Anticommuting sets for the transverse-field Ising model on an infinite stub chain

Each site has a spin ½ with Pauli matrices X, Y, Z, and a string is a product of these. H is the sum of h over all shifts of the site numbers by multiples of 3. Enclose the ground-state energy per cell, e₀, for
  (a) h = −Z₁Z₂ − Z₁Z₃ − 2Z₃Z₄ − 4X₁ − X₂ − X₃
  (b) h = 2Z₁Z₂ − 2Z₁Z₃ − 3Z₃Z₄ − 5X₁ − 2X₂ − 5X₃
  (c) h = −4Z₁Z₂ − Z₁Z₃ − 4Z₃Z₄ − 5X₁ − 2X₂ − X₃

Bounds are rounded outwards (lower ones down, upper ones up). Percentages come from the rounded numbers as printed.

(a) Giving each term its own lowest eigenvalue, e₀ ≥ −10. After averaging the state over shifts, a string and its shifts have the same mean. These terms anticommute:
  Z₁Z₂ with X₁, X₂
  Z₁Z₃ with X₁, X₃
  Z₃Z₄ with X₃, X₄
A sum Σ aP of mutually anticommuting strings squares to Σ a², so it is at least −√(Σ a²). Splitting the terms into such groups,
  −X₂ − Z₁Z₂ ≥ −√(1 + 1) = −√2
  −X₃ − Z₁Z₃ ≥ −√(1 + 1) = −√2
  −4X₄ − 2Z₃Z₄ ≥ −√(16 + 4) = −2√5
and e₀ ≥ −2√2 − 2√5 ≥ −7.3006.

Putting a = ⟨P⟩ gives Σ⟨P⟩² ≤ 1 on any such set. These inequalities can be added with weights, even where the sets overlap. The weighted sets
  1 × {Z₁Z₂, X₁}
  2 × {Z₁Z₂, X₂}
  3 × {Z₁Z₃, X₁}
  2 × {Z₃Z₄, X₃}
  4 × {Z₃Z₄, X₄}
add up to 3⟨Z₁Z₂⟩² + 3⟨Z₁Z₃⟩² + 6⟨Z₃Z₄⟩² + 8⟨X₁⟩² + 2⟨X₂⟩² + 2⟨X₃⟩² ≤ 12. By Cauchy–Schwarz, with each squared coupling divided by its coefficient in that sum,
  ⟨h⟩² ≤ 12·(1/3 + 1/3 + 4/6 + 16/8 + 1/2 + 1/2) = 52,
so e₀ ≥ −2√13 ≥ −7.2112.

For an upper bound, start from the state with X₁ = X₂ = X₃ = 1, repeated every three sites. With c = cos θ and s = sin θ, U = exp(iθG/2) has U†PU = cP + i·sPG if P anticommutes with G. Apply U, with all its repeats, in turn for
  G = Z₃Y₄, c₁ = 12/13, s₁ = 5/13
  G = Z₁Y₂, c₂ = 40/41, s₂ = 9/41
  G = Z₁Y₃, c₃ = 40/41, s₃ = 9/41
Only products of the fixed strings have nonzero means in the starting state, so ⟨Z₁Z₂⟩ = s₂ = 9/41, ⟨Z₁Z₃⟩ = c₁s₃ = 108/533, ⟨Z₃Z₄⟩ = s₁c₃ = 200/533, ⟨X₁⟩ = c₁c₂c₃ = 19200/21853, ⟨X₂⟩ = c₂ = 40/41, ⟨X₃⟩ = c₁c₃ = 480/533. This gives ⟨h⟩ = −9/41 − 108/533 − 2·(200/533) − 4·(19200/21853) − 40/41 − 480/533 ≤ −6.5631.

Hence −7.2112 ≤ e₀ ≤ −6.5631, a gap of 9.9% of the trial energy's depth below the spectrum's mean (at 0). A ring of 12 sites gives −6.668 (uncertified).

(b) Term by term, e₀ ≥ −19. Grouping the terms,
  −5X₁ − 2Z₁Z₃ ≥ −√(25 + 4) = −√29
  −2X₂ + 2Z₁Z₂ ≥ −√(4 + 4) = −2√2
  −5X₃ − 3Z₃Z₄ ≥ −√(25 + 9) = −√34
and e₀ ≥ −2√2 − √29 − √34 ≥ −14.0446.

The weighted sets
  2 × {Z₁Z₂, X₁}
  3 × {Z₁Z₂, X₂}
  5 × {Z₁Z₃, X₁}
  7 × {Z₃Z₄, X₃}
add up to 5⟨Z₁Z₂⟩² + 5⟨Z₁Z₃⟩² + 7⟨Z₃Z₄⟩² + 7⟨X₁⟩² + 3⟨X₂⟩² + 7⟨X₃⟩² ≤ 17. By Cauchy–Schwarz,
  ⟨h⟩² ≤ 17·(4/5 + 4/5 + 9/7 + 25/7 + 4/3 + 25/7) = 20281/105,
so e₀ ≥ −13.8980.

For an upper bound, start from the state with X₁ = X₂ = X₃ = 1, repeated every three sites. Apply U, with all its repeats, in turn for
  G = Z₃Y₄, c₁ = 24/25, s₁ = 7/25
  G = Z₁Y₂, c₂ = 24/25, s₂ = −7/25
  G = Z₁Y₃, c₃ = 40/41, s₃ = 9/41
Then ⟨Z₁Z₂⟩ = s₂ = −7/25, ⟨Z₁Z₃⟩ = c₁s₃ = 216/1025, ⟨Z₃Z₄⟩ = s₁c₃ = 56/205, ⟨X₁⟩ = c₁c₂c₃ = 4608/5125, ⟨X₂⟩ = c₂ = 24/25, ⟨X₃⟩ = c₁c₃ = 192/205. This gives ⟨h⟩ = 2·(−7/25) − 2·(216/1025) − 3·(56/205) − 5·(4608/5125) − 2·(24/25) − 5·(192/205) ≤ −12.8995.

Hence −13.8980 ≤ e₀ ≤ −12.8995, a gap of 7.7% of the trial energy's depth below the spectrum's mean (at 0). A ring of 12 sites gives −12.973.

(c) Term by term, e₀ ≥ −17. Grouping the terms,
  −2X₂ − 4Z₁Z₂ ≥ −√(4 + 16) = −2√5
  −X₃ − Z₁Z₃ ≥ −√(1 + 1) = −√2
  −5X₄ − 4Z₃Z₄ ≥ −√(25 + 16) = −√41
and e₀ ≥ −√2 − 2√5 − √41 ≥ −12.2895.

The weighted sets
  3 × {Z₁Z₂, X₁}
  4 × {Z₁Z₂, X₂}
  2 × {Z₁Z₃, X₁}
  2 × {Z₃Z₄, X₃}
  5 × {Z₃Z₄, X₄}
add up to 7⟨Z₁Z₂⟩² + 2⟨Z₁Z₃⟩² + 7⟨Z₃Z₄⟩² + 10⟨X₁⟩² + 4⟨X₂⟩² + 2⟨X₃⟩² ≤ 16. By Cauchy–Schwarz,
  ⟨h⟩² ≤ 16·(16/7 + 1/2 + 16/7 + 25/10 + 4/4 + 1/2) = 1016/7,
so e₀ ≥ −12.0476.

For an upper bound, take the state (unnormalized, with Z = 1 on ↑), repeated every three sites:
  7|↑↑↑⟩ + 2|↑↑↓⟩ + 2|↑↓↑⟩ + |↑↓↓⟩ + |↓↑↑⟩ + |↓↓↑⟩ + |↓↓↓⟩ on sites 3, 4 and 5, with ⟨X₃⟩ = 20/61, ⟨Z₃⟩ = 55/61, ⟨X₄⟩ = ⟨X₅⟩ = 34/61, ⟨Z₄⟩ = 47/61, ⟨Z₃Z₄⟩ = 49/61, ⟨Z₄Z₅⟩ = 43/61
A term's mean is the product of its parts' means in the blocks. This gives ⟨h⟩ = −4·(43/61) − (47/61)·(55/61) − 4·(49/61) − 5·(34/61) − 2·(34/61) − 20/61 ≤ −10.9570.

Hence −12.0476 ≤ e₀ ≤ −10.9570, a gap of 10% of the trial energy's depth below the spectrum's mean (at 0). A ring of 12 sites gives −11.079.